Handy–Bessis bounds for the potential 2/r + 2r + 0.25r² (two dimensions, ℓ = 1)

A particle in two dimensions has H = p² + V(r), with V = 2/r + 2r + 0.25r² and ħ = 2m = 1. Its angular momentum is ℓ = 1. Bound the lowest level of this sector, E₀.

Bounds, including derived ones, are rounded outwards (lower ones down, upper ones up). Widths come from the printed numbers.

The reduced radial function u obeys −u″ + Uu = Eu, with U = 0.75r⁻² + 2r⁻¹ + 2r + 0.25r², and vanishes at the origin like r^(3/2). The lowest state has no node, so μₜ = ∫rᵗ Gu dr, with G = r^(3/2), are the moments of a positive measure. For a test function Gh, (H − E)Gh = GR with
  R = −h″ − 3r⁻¹h′ + (0.25r² + 2r + 2r⁻¹ − E)h.
At E = E₀, ∫GRu dr = 0. Taking h = rᵗ gives
  0.25μₜ₊₂ + 2μₜ₊₁ − Eμₜ + 2μₜ₋₁ − t(t + 2)μₜ₋₂ = 0
With μ₀ = 1, in terms of E, μ₁ and μ₋₁,
  μ₂ = 4E − 8μ₁ − 8μ₋₁
  μ₃ = −8 − 32E + 64μ₁ + 4Eμ₁ + 76μ₋₁
  μ₄ = 96 + 256E + 16E² − 520μ₁ − 64Eμ₁ − 608μ₋₁ − 32Eμ₋₁
  μ₅ = −768 − 2112E − 256E² + 4284μ₁ + 768Eμ₁ + 16E²μ₁ + 4928μ₋₁ + 560Eμ₋₁

Their Hankel matrix must be positive, also when weighted by r⁻¹. For instance,
  μ₂ − μ₁² = 4E − 8μ₁ − 8μ₋₁ − μ₁² ≥ 0
  μ₁μ₃ − μ₂² = −16E² − 8μ₁ + 32Eμ₁ + 64Eμ₋₁ + 4Eμ₁² − 52μ₁μ₋₁ − 64μ₋₁² ≥ 0
Where that fails, some h has R > 0, which the integral above forbids at E₀. At E = 6,
  h = r² − 6r + 10
  h′ = 2r − 6
  h″ = 2
  R = 0.25r⁴ + 0.5r³ − 15.5r² + 58r − 80 + 38r⁻¹
R is positive for r > 0, with minimum 0.25 at r ≈ 1.30. As h > 0 too, the local energy E + R/h exceeds E, and E₀ > 6 (Barta).
At E = 8,
  h = r⁴ − 10r³ + 32r² − 25r − 23
  h′ = 4r³ − 30r² + 64r − 25
  h″ = 12r² − 60r + 64
  R = 0.25r⁶ − 0.5r⁵ − 20r⁴ + 139.75r³ − 355.75r² + 368r − 122 + 29r⁻¹
R is positive for r > 0, with minimum 0.47 at r ≈ 2.38. Here h changes sign at r ≈ 2.83. Kept only where h < 0, so that hR < 0, the test function is a trial state of energy below E, so E₀ < 8.
The table has the best bounds found as more moments are used, each with an exactly checked h. Diagonalization guides the search for E. The interval's width is relative to the first excitation energy in this sector, E₁ − E₀ ≈ 3.12.

moments up to | matrix size | E₀ | width | seconds
r² | 2 | ≥ 4.2 | — | 0.02
r⁴ | 3 | ≥ 6.1 | — | 0.02
r⁶ | 4 | [6.2, 7.8] | 0.51 | 0.03
r⁸ | 5 | [6.60, 6.87] | 0.087 | 0.03
r¹⁰ | 6 | [6.746, 6.84] | 0.030 | 0.05
r¹² | 7 | [6.754, 6.772] | 0.0058 | 0.05
r¹⁴ | 8 | [6.7608, 6.76314] | 7.5×10⁻⁴ | 0.06
r¹⁶ | 9 | [6.76251, 6.76314] | 2.0×10⁻⁴ | 0.06
r²⁰ | 11 | [6.762694, 6.7627098] | 5.1×10⁻⁶ | 0.1
r²⁴ | 13 | [6.76270740, 6.76270766] | 8.3×10⁻⁸ | 0.2

With moments up to r⁸: without the matrix weighted by r⁻¹, only E₀ ≥ 4.8 is found. Any positive factor may multiply both the measure and the test function, which changes the recursion. With moments up to r⁸, and factors scaled to the diagonalized state's size:

factor | E₀ | width
exp(−0.5r) | [6.726, 6.93] | 0.065
exp(−1.3r) | [6.70, 6.780] | 0.026
exp(−3r) | [6.713, 6.772] | 0.019
exp(−0.15r²) | [6.744, 6.798] | 0.017
exp(−0.4r²) | ≤ 6.7633 | —
exp(−r²) | ≤ 6.95 | —

With the factor exp(−0.15r²),
  R = −h″ + (0.6r − 3r⁻¹)h′ + (0.16r² + 2r + 1.2 + 2r⁻¹ − E)h
  0.16μₜ₊₂ + 2μₜ₊₁ + [0.6(t + 2) − E]μₜ + 2μₜ₋₁ − t(t + 2)μₜ₋₂ = 0
At E = 6.74,
  h = r⁶ − 11.6r⁵ + 43r⁴ − 16r³ − 212.3r² + 224r + 343
  h′ = 6r⁵ − 58r⁴ + 172r³ − 48r² − 424.6r + 224
  h″ = 30r⁴ − 232r³ + 516r² − 96r − 424.6
  R = 0.16r⁸ + 0.144r⁷ − 18.26r⁶ + 114.904r⁵ − 272.188r⁴ + 163.08r³ + 360.262r² − 605.16r + 246.18 + 14r⁻¹
R is positive for r > 0, with minimum 0.22 at r ≈ 2.26. Also h > 0, so E₀ > 6.74.
At E = 6.82,
  h = r⁴ − 10r³ + 33.6r² − 32r − 21.5
  h′ = 4r³ − 30r² + 67.2r − 32
  h″ = 12r² − 60r + 67.2
  R = 0.16r⁶ + 0.4r⁵ − 17.844r⁴ + 102.28r³ − 259.952r² + 334.84r − 211.97 + 53r⁻¹
R is positive for r > 0, with minimum 0.11 at r ≈ 1.85. Here h changes sign at r ≈ 3.58, so E₀ < 6.82.

moments up to | E₀ with this factor | width | seconds
r² | ≥ 5.3 | — | 0.02
r⁴ | [6.41, 8.8] | 0.77 | 0.03
r⁶ | [6.54, 6.801] | 0.084 | 0.04
r⁸ | [6.744, 6.798] | 0.017 | 0.05
r¹⁰ | [6.7614, 6.7648] | 0.0011 | 0.06
r¹² | [6.7621, 6.76279] | 2.2×10⁻⁴ | 0.05
r¹⁴ | [6.762688, 6.762735] | 1.5×10⁻⁵ | 0.08
r¹⁶ | [6.76270716, 6.7627103] | 1.0×10⁻⁶ | 0.1
r²⁰ | [6.76270744, 6.76270746] | 6.4×10⁻⁹ | 0.1

Perturbation theory about the Coulomb potential −3.9/r, whose lowest state is r^(3/2) exp(−1.3r), multiplies that state by 1 + h₁ + h₂ + …, with
  h₁ = (39884r − 9675r² − 650r³)/20280
  h₂ = (220586989564r² − 112371833600r³ + 9842167075r⁴ + 2224462500r⁵ + 71402500r⁶)/139012099200
Its partial sums, of the terms as rounded, compare with the best bounds on E₀ as follows.

order | energy term | sum | (sum − nearer bound)/(E₁ − E₀)
0 and 1 | ≈ 7.240 | 7.240 | 0.15
2 | ≈ −1.091 | 6.149 | −0.20
3 | ≈ 3.081 | 9.230 | 0.79
4 | ≈ −23.165 | −13.935 | −6.6
5 | ≈ 254.909 | 240.974 | 75

Let E* be the lowest level for ℓ = 2. With test functions r^(5/2) exp(−0.15r²) h,
  R = −h″ + (0.6r − 5r⁻¹)h′ + (0.16r² + 2r + 1.8 + 2r⁻¹ − E)h
  0.16μₜ₊₂ + 2μₜ₊₁ + [0.6(t + 3) − E]μₜ + 2μₜ₋₁ − t(t + 4)μₜ₋₂ = 0
  μ₂ = −11.25 + 6.25E − 12.5μ₁ − 12.5μ₋₁
  μ₃ = 128.125 − 78.125E + 141.25μ₁ + 6.25Eμ₁ + 187.5μ₋₁
  μ₄ = (−21050 + 12625E + 625E² − 24700μ₁ − 2500Eμ₁ − 33750μ₋₁ − 1250Eμ₋₁)/16
At E = 8.2,
  h = r⁶ − 10r⁵ + 10r⁴ + 210r³ − 800r² + 390r + 1444
  h′ = 6r⁵ − 50r⁴ + 40r³ + 630r² − 1600r + 390
  h″ = 30r⁴ − 200r³ + 120r² + 1260r − 1600
  R = 0.16r⁸ + 0.4r⁷ − 21.2r⁶ + 89.6r⁵ + 172r⁴ − 2033.6r³ + 5271.04r² − 5384r + 1138.4 + 938r⁻¹
R is positive for r > 0, with minimum 1.9 at r ≈ 2.72. Also h > 0, so E* > 8.2.
At E = 8.36,
  h = r⁴ − 10r³ + 32.6r² − 25r − 33.8
  h′ = 4r³ − 30r² + 65.2r − 25
  h″ = 12r² − 60r + 65.2
  R = 0.16r⁶ + 0.4r⁵ − 18.944r⁴ + 110.8r³ − 282.144r² + 356.6r − 219.472 + 57.4r⁻¹
R is positive for r > 0, with minimum 0.19 at r ≈ 2.02. Here h changes sign at r ≈ 3.59, so E* < 8.36.
Moments up to r²⁰ put E* in [8.23707139, 8.23707142], and E* − E₀ in [1.47436393, 1.47436398].